First stop band for sound in a laminate of five layers

Longitudinal waves cross an infinite laminate of period 1, obeying −(p u′)′ = λ w u with λ = (2πν)². Its layers have thicknesses d = 0.05, 0.15, 0.65, 0.1 and 0.05, moduli p = 10, 50, 20, 2 and 4, and densities w = 1, 8, 5, 1.5 and 3. Bound the frequencies ν₁ and ν₂ at the edges of the first gap.

Bounds are rounded outwards (lower ones down, upper ones up). Percentages come from the printed numbers, and those after “at least” are rounded down.

The edges are the two lowest antiperiodic eigenvalues λⱼ = 1/xⱼ, and by Hadamard's theorem the period's transfer matrix has (2 + tr T)/4 = Π(1 − λxⱼ). A layer with r = d/p, m = wd and φ² = λrm multiplies (u, pu′) by [[cos φ, r sin φ/φ], [−λm sin φ/φ, cos φ]]. The running product T is a power series with exact rational coefficients, shown here cut short and rounded:

through layer | r | m | T₁₁ | T₁₂ | T₂₁ | T₂₂
1 | 0.005 | 0.05 | 1 − 0.000125λ + 2.6042×10⁻⁹λ² | 0.005 − 2.0833×10⁻⁷λ | −0.05λ + 2.0833×10⁻⁶λ² | 1 − 0.000125λ + 2.6042×10⁻⁹λ²
2 | 0.003 | 1.2 | 1 − 0.002075λ + 8.6385×10⁻⁷λ² | 0.008 − 1.1383×10⁻⁵λ | −1.25λ + 0.00096208λ² | 1 − 0.007925λ + 4.6176×10⁻⁶λ²
3 | 0.0325 | 3.25 | 1 − 0.0955125λ + 0.0013217λ² | 0.0405 − 0.0012636λ | −4.5λ + 0.130935λ² | 1 − 0.0867375λ + 0.0013827λ²
4 | 0.05 | 0.15 | 1 − 0.32426λ + 0.0085103λ² | 0.0905 − 0.0058148λ | −4.65λ + 0.16232λ² | 1 − 0.0965625λ + 0.0019075λ²
5 | 0.0125 | 0.15 | 1 − 0.383325λ + 0.010862λ² | 0.103 − 0.0071106λ | −4.8λ + 0.21537λ² | 1 − 0.111075λ + 0.0028746λ²

The full, unrounded product has
(2 + tr T)/4 ≈ 1 − 0.1236 λ + 0.003434056 λ² − 3.398668×10⁻⁵ λ³ + 1.744326×10⁻⁷ λ⁴ − 5.510499×10⁻¹⁰ λ⁵ + …

The xⱼ are the Green's operator's eigenvalues, all positive, and Newton's identities give its traces sₙ = Σ xⱼⁿ:
s₁ = Σr Σm/4 = 0.103×4.8/4 = 0.1236
s₂ ≈ 0.1236 s₁ − 0.003434056 × 2 ≈ 0.008408848
s₃ ≈ 0.1236 s₂ − 0.003434056 s₁ + 3.398668×10⁻⁵ × 3 ≈ 0.0007168443
s₄ ≈ 0.1236 s₃ − 0.003434056 s₂ + 3.398668×10⁻⁵ s₁ − 1.744326×10⁻⁷ × 4 ≈ 6.322852×10⁻⁵
s₅ ≈ 0.1236 s₄ − 0.003434056 s₃ + 3.398668×10⁻⁵ s₂ − 1.744326×10⁻⁷ s₁ + 5.510499×10⁻¹⁰ × 5 ≈ 5.620346×10⁻⁶

Since x₁ ≤ s₁, ν₁ ≥ 0.452 (Lyapunov, Krein). The ratio sₙ/sₙ₋₁ bounds x₁ from below, being a weighted mean of the xⱼ. Likewise the roots of (s₃ − xs₂)(s₅ − xs₄) = (s₄ − xs₃)² are Ritz values, and bound x₁ and x₂ from below. From these s₂ to s₅, x² − 0.108662x + 0.00174405 ≈ 0, so x₁ ≥ 0.089084 and x₂ ≥ 0.0195. Each leaves less of s₅ for the other: x₁⁵ + x₂⁵ ≤ s₅, with x₂ ≤ x₁, gives x₁ ≤ 0.089107 and x₂ ≤ 0.0251. The exact traces confirm all four. Without rounding, in terms of ν = 1/(2π√x), and ending at other traces, against a true gap of about 0.563044 (uncertified, from the roots of 2 + tr T):

last trace | ν₁ | ν₂ | share of the gap proved
1 | ≥ 0.452 | ≥ 0.640 | none
2 | [0.525, 0.611] | ≥ 0.641 | 5.33%
3 | [0.532, 0.546] | ≥ 0.742 | 34.8%
4 | [0.5329, 0.5346] | [0.853, 1.502] | 56.5%
5 | [0.533170, 0.533235] | [1.00, 1.14] | 82.9%
6 | [0.5331821, 0.5331846] | [1.076, 1.103] | 96.4%
7 | [0.5331826, 0.5331828] | [1.0926, 1.0973] | 99.4%
8 | [0.5331826, 0.5331827] | [1.09558, 1.09641] | 99.9%
9 | [0.5331826, 0.5331827] | [1.09610, 1.09626] | 99.98%

Nine traces take 9 ms and forbid 0.5331827 < ν < 1.09610, a band 69% as wide as its central frequency. By their upper bounds, the two edges supply at least 72% and 17% of s₁, and 98% and 1.3% of s₃. The travel time is Σ√(rm) ≈ 0.0158 + 0.0600 + 0.325 + 0.0866 + 0.0433, so Bragg's condition gives ν ≈ 0.942, inside the gap.